Testing a 2-RDM bound against second-order perturbation theory: 6 electrons in 6 orbitals of the ethylenechloronium ion

The ethylenechloronium ion (C₂H₄Cl⁺, SMILES C1C[Cl+]1, with its heavy atoms numbered from the left). Bond lengths in Å: C1–Cl 1.80; C1–H4, C1–H5 1.09. We keep 6 electrons in 6 localized RHF/6-31G orbitals, and freeze the other 26. Filled in the mean field: 1 = s(Cl), 2 = σ(C1–H4), 3 = σ(C1–H5). Empty: 4 = σ*(C1–Cl), 5 = σ*(C1–H4), 6 = σ*(C1–H5).

H = Σ h_pq E_pq + ½ Σ (pq|rs)(E_pq E_rs − δ_qr E_ps), where E_pq = a_p†a_q + b_p†b_q, and a and b annihilate up and down electrons. Our bounds are for this finite model, defined by these rounded integrals, with h_pq = h_qp, (pq|rs) = (qp|rs) = (rs|pq) and all others zero. Repulsion integrals under 8 were replaced by their mean field. All energies are in millihartree.
h11 = −2688, h22 = −2942, h33 = −2942, h44 = −2420, h55 = −1989, h66 = −1989, h12 = 6, h13 = 6, h14 = 121, h23 = −137, h24 = −7, h25 = −245, h26 = −44, h34 = −7, h35 = −44, h36 = −245, h45 = −16, h46 = −16, h56 = −17
(11|11) = 631, (11|22) = 217, (11|33) = 217, (11|44) = 361, (11|55) = 210, (11|66) = 210, (22|22) = 706, (22|33) = 421, (22|44) = 445, (22|55) = 645, (22|66) = 409, (33|33) = 706, (33|44) = 445, (33|55) = 409, (33|66) = 645, (44|44) = 529, (44|55) = 421, (44|66) = 421, (55|55) = 648, (55|66) = 395, (66|66) = 648
(14|14) = 39, (23|23) = 18, (24|24) = 33, (25|25) = 157, (26|26) = 20, (34|34) = 33, (35|35) = 20, (36|36) = 157, (45|45) = 23, (46|46) = 23, (56|56) = 17
(11|14) = 29, (11|24) = 20, (11|25) = 24, (11|34) = 20, (11|36) = 24, (11|45) = 12, (11|46) = 12, (11|56) = −8, (22|12) = −9, (22|14) = −38, (22|23) = 16, (22|25) = 14, (22|34) = −16, (22|35) = 26, (22|36) = 100, (22|46) = −27, (33|13) = −9, (33|14) = −38, (33|23) = 16, (33|24) = −16, (33|25) = 100, (33|26) = 26, (33|36) = 14, (33|45) = −27, (44|14) = −39, (44|24) = 15, (44|25) = 104, (44|34) = 15, (44|36) = 104, (44|56) = −15, (55|14) = −35, (55|23) = 9, (55|25) = −28, (55|34) = −11, (55|35) = 21, (55|36) = 96, (55|46) = −21, (66|14) = −35, (66|23) = 9, (66|24) = −11, (66|25) = 96, (66|26) = 21, (66|36) = −28, (66|45) = −21
(14|25) = −11, (14|36) = −11, (23|25) = 8, (23|26) = 16, (23|35) = 16, (23|36) = 8, (23|56) = 14, (24|26) = −9, (24|34) = 14, (24|45) = 24, (24|46) = 8, (25|36) = 41, (26|35) = 13, (26|56) = 16, (34|35) = −9, (34|45) = 8, (34|46) = 24, (35|56) = 16

To see why a bound on the energy E of the lowest singlet is loose, we weaken the correlation. Let F = Σ ε_p n_p, where ε is the diagonal of the Fock matrix, and replace H by F + λ(H − F). Does the bound get the energy right to second order in λ, and which conditions make it do so? The variational 2-RDM (two-electron reduced density matrix) lower bound, or bootstrap, is a semidefinite program. Its unknowns are the one- and two-body moments (expectation values), and it minimizes ⟨H⟩ under conditions that the true state meets. The moments that it finds, the minimizer, need not be those of any state. They can be taken real, and averaged over spin rotations. We start with the sum rules ⟨N⟩ = 6, ⟨E_pq N⟩ = 6⟨E_pq⟩ and ⟨S²⟩ = 0, and with ⟨O†O⟩ ≥ 0 for every O that removes two electrons (the P condition), adds two (Q) or moves one (G). At each step we try further conditions, shortlist them by their results, and from that list keep the cheapest that gains at least half as much as the best, as λ → 0 when we aim at weak coupling and otherwise at λ = 1. But if we aim at weak coupling and some get the second order right, we keep the cheapest of those.

For orbital 1, say, α1 = a1†a1, β1 = b1†b1, α1′ = 1 − α1, n1 = E11, m1 = 2 − n1, S1 is its spin, and z1, s1 and d1 project on zero, single and double occupation. A configuration lists the number of electrons in each orbital. The upper bound comes from a trial state, here the lowest singlet eigenvector, at −11749.987. Its main configurations, with their weights rounded down, are 222000 98.1%, 202020 0.75%, 220002 0.75%, 211011 0.10%, 220200 0.03%, 202200 0.03%. Numbers are computed in floating point unless they are called proved. Proved bounds are rounded outwards. Unproved energies and gains can be off by 1 in their last digit, as we round them so that they add up. Working uses the printed numbers, an expectation value given without working uses the unrounded moments, and a 0 may be a small number rounded.

The ε_p = h_pp + Σ_i [2(pp|ii) − (pi|pi)], summed over filled i, are −1189, −978, −978, −23, 362 and 362. The mean-field determinant has ⟨H⟩ = −11717.
Second-order perturbation theory lowers the energy by λ² times the sum over excitations of a squared matrix element divided by the rise in F. That is 157²/2680 ≈ 9.20 for 22→55, 157²/2680 ≈ 9.20 for 33→66, 4(41² − 41·13 + 13²)/2680 ≈ 1.97 for 23→56, 39²/2332 ≈ 0.65 for 11→44, 33²/1910 ≈ 0.57 for 22→44, 33²/1910 ≈ 0.57 for 33→44, 2·14²/1910 ≈ 0.21 for 23→44, 4·11²/2506 ≈ 0.19 for 12→45 and 0.65 for the rest, which add up to 23.21.

At λ = 1, ½ and ¼, the lowest singlet's energy less the determinant's, divided by λ², is −32.987, −27.140 and −24.997. The gaps that P, Q and G leave, divided by λ², are 2.048, 1.352 and 1.135. Their limit as λ → 0 comes from another semidefinite program, for the first- and second-order changes in the moments, and is 0.989. It isn't zero, so P, Q and G get even the second-order energy wrong.

Step 1. We aim at weak coupling, and look at λ = ¼, with the lowest eigenvector there as the trial state. We show a few of the moments, rounded, in units of 10⁻⁶. We mostly pick ones that differ a lot from the trial state's, or that a test below depends on.
moment | meaning | trial state | minimizer
d4 | σ*(C1–Cl) doubly occupied | 65 | 77
z2 | σ(C1–H4) empty | 280 | 305
m2m3 | holes in σ(C1–H4) times holes in σ(C1–H5) | 58 | 227
m2n6 | holes in σ(C1–H4) times electrons in σ*(C1–H5) | 69 | 200
S1·S4 | spin correlation of s(Cl) and σ*(C1–Cl) | −8 | −6
S2·S6 | spin correlation of σ(C1–H4) and σ*(C1–H5) | 11 | 24
E52² | a pair from σ(C1–H4) to σ*(C1–H4) | −31884 | −32871
Against the trial state, the minimizer changes the terms of H that move no electrons by +0.074. Among the others, it saves most on moving a pair from σ(C1–H4) to σ*(C1–H4) (−0.039), then a pair from σ(C1–H5) to σ*(C1–H5) (−0.039), then two electrons from σ(C1–H4) and σ(C1–H5) to σ*(C1–Cl) (−0.016).
With K = n4 + n5 + n6 electrons excited, ⟨K(K − 1)⟩/⟨K⟩ would be 1 for double excitations alone. It is 1.00 in the trial state and 1.45 in the minimizer, whose excitations come in larger bunches.

To leading order, a double excitation's probability is the square of its amplitude, the moment that moves two electrons from given filled to given empty spin orbitals. So the sum of those squares, divided by half the number of excited electrons, should be at most 1 to that order. It is 0.999 in the trial state and 1.081 in the minimizer, which gets more amplitude than it pays for in excited electrons.

To find the numbered tests, we scan thousands of simple inequalities at the minimizer, and pick a few that it breaks, favouring short ones with a large estimated gain.

(1) An odd number of electrons in s(Cl) leaves a net spin. With Y = m1 − 1 and T = S1 + 2 S4, Y + 2Tz is odd, so its square is at least 1, and averaging over rotations gives 3Y² + 4T² ≥ 3.
⟨Y²⟩ = ⟨1 − m1 + 2 z1⟩ = 999984
⟨T²⟩ = ⟨¾ s1 + 3 s4 + 4 S1·S4⟩ = 4
⟨3Y² + 4T² − 3⟩ = 3(999984) + 4(4) − 3000000 = −32, which is impossible. The trial state gives 55.

(2) W = S2·S5 − S2·S6 vanishes unless σ(C1–H4) has an unpaired electron. If only orbital 5 has one too, W ≥ −¾, and if only 6 has, W ≥ −¼. If both have, W is 0 in the quartet and ±½√3 in the doublets. So, rounding down, W ≥ −⅞ s2.
⟨⅞ s2 + S2·S5 − S2·S6⟩ = ⅞(33) + (−28) − 24 ≈ −23.1, which is impossible. The trial state gives 8.1.

Erdahl's T1 condition is ⟨O†O + OO†⟩ ≥ 0 for any sum O of products of three annihilators. The three-body terms cancel. T2 is like T1, but for products of a creator followed by two annihilators. T2′ extends T2 by letting each of its two squares add its own single annihilators, on any of the same orbitals, to O. Braces limit O to some orbitals. Three sets in braces give the orbitals for each of O's three factors. Doublet or quartet limits O to that spin. We can ask that a few orbitals have a positive reduced density matrix, with only the electron numbers and spins that the other orbitals can complete. Its higher moments are new unknowns, shared with any other condition on those orbitals.
A condition's cost is its number of Lagrange multipliers: one for an equation or inequality, and r(r + 1)/2 for each spin block with r rows, which makes 2034 for P, Q and G.
Several candidates are chosen in advance, with each factor on all the filled or all the empty orbitals. They include two blocks of T2′ that we already expect, together, to get the second order right. To search for good orbitals for another condition, we estimate the gains of many choices at the λ that we look at, solve with up to three of the most promising, and list the best at that λ. Other candidates may just take the orbitals of a numbered test. In all we solve with 16 conditions, and list 12.
condition | cost | gap/λ² at 1 | at ½ | at ¼ | as λ → 0
density matrix of {1,4} | 15 | 2.047 | 1.344 | 1.128 | 0.982
density matrix of {2,5,6} | 105 | 1.851 | 1.135 | 0.927 | 0.795
quartet T1 | 210 | 1.985 | 1.323 | 1.121 | 0.982
T1 on {1,2,3}{1,2,3}{4,5,6} | 423 | 1.719 | 1.022 | 0.855 | 0.749
T1 on {1,2,3}{4,5,6}{4,5,6} | 423 | 1.336 | 0.795 | 0.693 | 0.631
T2 on {4,5,6}†{1,2,3}{1,2,3} | 423 | 2.048 | 1.352 | 1.135 | 0.989
T2 on {2,3,5} | 423 | 1.895 | 1.233 | 1.040 | 0.905
quartet T2 on {2,3,5,6}†{4,5,6}{2,3,5,6} | 666 | 0.732 | 0.274 | 0.186 | 0.147
T2′ on {1,2,3}†{4,5,6}{4,5,6} | 825 | 1.170 | 0.457 | 0.275 | 0.193
T2′ on {4,5,6}†{1,2,3}{1,2,3} | 825 | 1.362 | 0.486 | 0.208 | 0.000
T2′ on {2,3,5,6}†{2,3}{5,6} | 956 | 1.017 | 0.465 | 0.344 | 0.282
T2′ on {1,2,3}†{4,5,6}{4,5,6} plus T2′ on {4,5,6}†{1,2,3}{1,2,3} | 1650 | 1.045 | 0.364 | 0.154 | 0.000
The cheapest that gets the second order right, to these digits, is T2′ on {4,5,6}†{1,2,3}{1,2,3}. We keep T2′ on {4,5,6}†{1,2,3}{1,2,3}.

Step 2. We aim at full strength, and look at λ = 1. The unit is now 10⁻⁵.
moment | meaning | trial state | minimizer
d6 | σ*(C1–H5) doubly occupied | 770 | 812
m2m3 | holes in σ(C1–H4) times holes in σ(C1–H5) | 163 | 925
m2n6 | holes in σ(C1–H4) times electrons in σ*(C1–H5) | 181 | 650
S3·S5 | spin correlation of σ(C1–H5) and σ*(C1–H4) | 27 | 51
E52E63 | electrons from σ(C1–H4) to σ*(C1–H4) and from σ(C1–H5) to σ*(C1–H5) | −5573 | −5991
Against the trial state, the minimizer changes the terms of H that move no electrons by +2.34. Among the others, it saves most on moving two electrons from σ(C1–H4) and σ(C1–H5) to σ*(C1–H4) and σ*(C1–H5) (−0.43), then a pair from σ(C1–H4) to σ*(C1–Cl) (−0.35), then a pair from σ(C1–H5) to σ*(C1–Cl) (−0.35).
⟨K(K − 1)⟩/⟨K⟩ is 1.52, against 1.02 in the trial state.

(3) The spin of σ(C1–H5) can couple to σ*(C1–H4) only while that holds one electron, and S3·S5 is −¾ in a singlet and ¼ in a triplet. So S3·S5 ≤ ¼ s5.
⟨¼ s5 − S3·S5⟩ = ¼(115) − 51 = −22.25, which is impossible. The trial state gives 5.4.

(4) The spin of σ*(C1–H5) can't pair fully with σ(C1–H5) and σ*(C1–H4) at once. They have spin j ≤ 1, and its product with a spin ½ is at least −(j + 1)/2. So S6·(S3 + S5) ≥ −s6.
⟨s6 + S3·S6 + S5·S6⟩ = 115 + (−56) + (−79) = −20, which is impossible. The trial state gives 10.3. Mixing in 20/30.3 ≈ 66% of the trial state would repair it, so alone it can close at most that much of the gap.

We solve with 10 conditions, and list 7.
condition | cost | gap/λ² at 1 | at ½ | at ¼ | as λ → 0
(4) alone | 1 | 1.357 | 0.481 | 0.206 | 0.000
(3) for every choice of orbitals | 30 | 1.352 | 0.481 | 0.206 | 0.000
density matrices of {2,3,5}, {2,3,6}, {2,5,6} and {3,5,6} | 420 | 0.910 | 0.267 | 0.105 | 0.000
T1 on {1,2,3}{4,5,6}{4,5,6} | 423 | 1.088 | 0.354 | 0.148 | 0.000
density matrix of {2,3,5,6} | 860 | 0.457 | 0.117 | 0.046 | 0.000
quartet T2 on {2,3,4,5,6} | 1275 | 0.301 | 0.075 | 0.029 | 0.000
T2 on {1,2,3}†{1,2,3}{4,5,6} | 1863 | 0.917 | 0.284 | 0.121 | 0.000
We keep the density matrix of {2,3,5,6}.

Step 3. We aim at full strength, and look at λ = 1.
moment | meaning | trial state | minimizer
m3n6 | holes in σ(C1–H5) times electrons in σ*(C1–H5) | 3172 | 3251
n4n5 | electrons in σ*(C1–Cl) times electrons in σ*(C1–H4) | 21 | 192
n4n6 | electrons in σ*(C1–Cl) times electrons in σ*(C1–H5) | 21 | 192
E41² | a pair from s(Cl) to σ*(C1–Cl) | −3694 | −4099
E54m3 | an electron from σ*(C1–Cl) to σ*(C1–H4), times holes in σ(C1–H5) | −51 | −90
Against the trial state, the minimizer changes the terms of H that move no electrons by +0.95. Among the others, it saves most on moving a pair from s(Cl) to σ*(C1–Cl) (−0.16), then two electrons from σ(C1–H4) and σ(C1–H5) to σ*(C1–H4) and σ*(C1–H5) (−0.15), then two electrons from σ(C1–H4) to σ*(C1–Cl) and σ*(C1–H5) (−0.13).
⟨K(K − 1)⟩/⟨K⟩ is 1.20, against 1.02 in the trial state.

(5) This tests the amplitude for moving an electron from σ*(C1–Cl) to σ*(C1–H5) with the T2 operators u = b5†a3a6, v = b4†a3a6 and w = b5†a3a4, writing (u,v) for ⟨u†v + vu†⟩.
(u,u) = ⟨α3β5′α6 + α3′β5α6′⟩ = ⟨½ n6 + ¼ m3n5 − ¼ m3n6 − ¼ n5n6 + ⅓ S3·S5 + ⅓ S3·S6 + ⅓ S5·S6⟩ = ½(1703) + ¼(206) − ¼(3251) − ¼(152) + ⅓(22) + ⅓(−58) + ⅓(−69) = 17.25
(v,v) = ⟨α3β4′α6 + α3′β4α6′⟩ = ⟨½ n6 + ¼ m3n4 − ¼ m3n6 − ¼ n4n6 + ⅓ S3·S4 + ⅓ S3·S6 + ⅓ S4·S6⟩ = ½(1703) + ¼(412) − ¼(3251) − ¼(192) + ⅓(1) + ⅓(−58) + ⅓(−5) ≈ 73
(w,w) = ⟨α3α4β5′ + α3′α4′β5⟩ = ⟨½ n4 − ¼ m3n4 + ¼ m3n5 − ¼ n4n5 + ⅓ S3·S4 + ⅓ S3·S5 + ⅓ S4·S5⟩ = ½(340) − ¼(412) + ¼(206) − ¼(192) + ⅓(1) + ⅓(22) + ⅓(−5) = 76.5
(u,v) = ⟨b5†b4α3′ − b5†b4α6⟩ = ⟨⅓ E54m3 − ⅓ E54n6 − ⅙ E53E34 − ⅙ E64E56⟩ = ⅓(−90) − ⅓(25) − ⅙(−43) − ⅙(16) ≈ −34
(u,w) = ⟨a6†a4 − a6†a4α3′ − a6†a4β5⟩ = ⟨½ E64 − ⅙ E64m3 − ⅓ E64n5 − ⅙ E63E34 − ⅙ E54E65⟩ = ½(22) − ⅙(148) − ⅓(25) − ⅙(59) − ⅙(16) = −34.5
(v,w) = ⟨−a6†b5†b4a4⟩ = ⟨−½ E54E64⟩ = −½(52) = −26
For O = 2u + v + w, (O,O) = 4(17.25) + 73 + 76.5 + 4(−34) + 4(−34.5) + 2(−26) = −107.5, which is impossible. The trial state gives 132. So alone it can close at most 107.5/239.5 ≈ 45% of the gap.

We solve with 8 conditions, and list 7.
condition | cost | gap/λ² at 1 | at ½ | at ¼ | as λ → 0
(5) alone | 1 | 0.450 | 0.117 | 0.046 | 0.000
T1 on {1,2,3}{4,5,6}{4,5,6} | 423 | 0.412 | 0.102 | 0.038 | 0.000
T2′ on {1,2,3}†{4,5,6}{4,5,6} | 825 | 0.404 | 0.108 | 0.043 | 0.000
density matrix of {2,4,5,6} | 860 | 0.254 | 0.062 | 0.023 | 0.000
T2 on {4,5,6}†{1,2,3}{4,5,6} | 1863 | 0.376 | 0.088 | 0.032 | 0.000
all of T1 | 2695 | 0.121 | 0.024 | 0.007 | 0.000
T2 on {4,5,6}†{2,3,5,6}{2,3,4,5,6} | 3093 | 0.349 | 0.083 | 0.030 | 0.000
We keep the density matrix of {2,4,5,6}.

Step 4. We aim at full strength, and look at λ = 1. The unit is now 10⁻⁴.
moment | meaning | trial state | minimizer
m1m3 | holes in s(Cl) times holes in σ(C1–H5) | 1 | 14
m3n4 | holes in σ(C1–H5) times electrons in σ*(C1–Cl) | 21 | 34
n4n6 | electrons in σ*(C1–Cl) times electrons in σ*(C1–H5) | 2 | 15
E41² | a pair from s(Cl) to σ*(C1–Cl) | −369 | −403
E41E63 | electrons from s(Cl) to σ*(C1–Cl) and from σ(C1–H5) to σ*(C1–H5) | 199 | 245
Against the trial state, the minimizer changes the terms of H that move no electrons by +0.604. Among the others, it saves most on moving a pair from s(Cl) to σ*(C1–Cl) (−0.132), then two electrons from s(Cl) and σ(C1–H5) to σ*(C1–Cl) and σ*(C1–H5) (−0.101), then a pair from σ(C1–H4) to σ*(C1–H4) (−0.095).

We solve with 8 conditions, and list 6.
condition | cost | gap/λ² at 1 | at ½ | at ¼ | as λ → 0
T1 on {1,2,3}{1,2,3}{4,5,6} | 423 | 0.251 | 0.060 | 0.022 | 0.000
T2 on {1,2,3}†{1,2,3}{4,5,6} | 1863 | 0.251 | 0.060 | 0.021 | 0.000
T2 on {4,5,6}†{1,2,3}{4,5,6} | 1863 | 0.238 | 0.051 | 0.016 | 0.000
T2 on {1,3,4,6} | 2380 | 0.220 | 0.052 | 0.018 | 0.000
all of T1 | 2695 | 0.104 | 0.020 | 0.006 | 0.000
quartet T2 | 4095 | 0.109 | 0.018 | 0.004 | 0.000
We keep all of T1.

At λ = 1 the gap is now 0.104, and the error in the second-order energy has gone from 0.989 to 0.000. Leaving out each addition in turn would lose 0.001, 0.124, 0.017 and 0.150 at λ = 1. For comparison, P, Q and G would leave 0.344 with all of T1 at a cost of 2695, or 0.010 with all of T2′ at a cost of 30201.

For the conditions that we kept, the Lagrange multipliers write H as a constant plus terms with nonnegative expectation values (a sum-of-squares certificate, too long to print). Rounding them and the trial state, checking in exact arithmetic and rounding the result outwards proves −11750.092 ≤ E ≤ −11749.987.
Evaluating the certificate in the trial state shows where the remaining gap is, rounded so as to add up: 0.001 in P, 0.008 in Q, 0.050 in G, 0.002 in T2′ on {4,5,6}†{1,2,3}{1,2,3}, 0.008 in the density matrix of {2,3,5,6}, 0.012 in the density matrix of {2,4,5,6} and 0.023 in all of T1.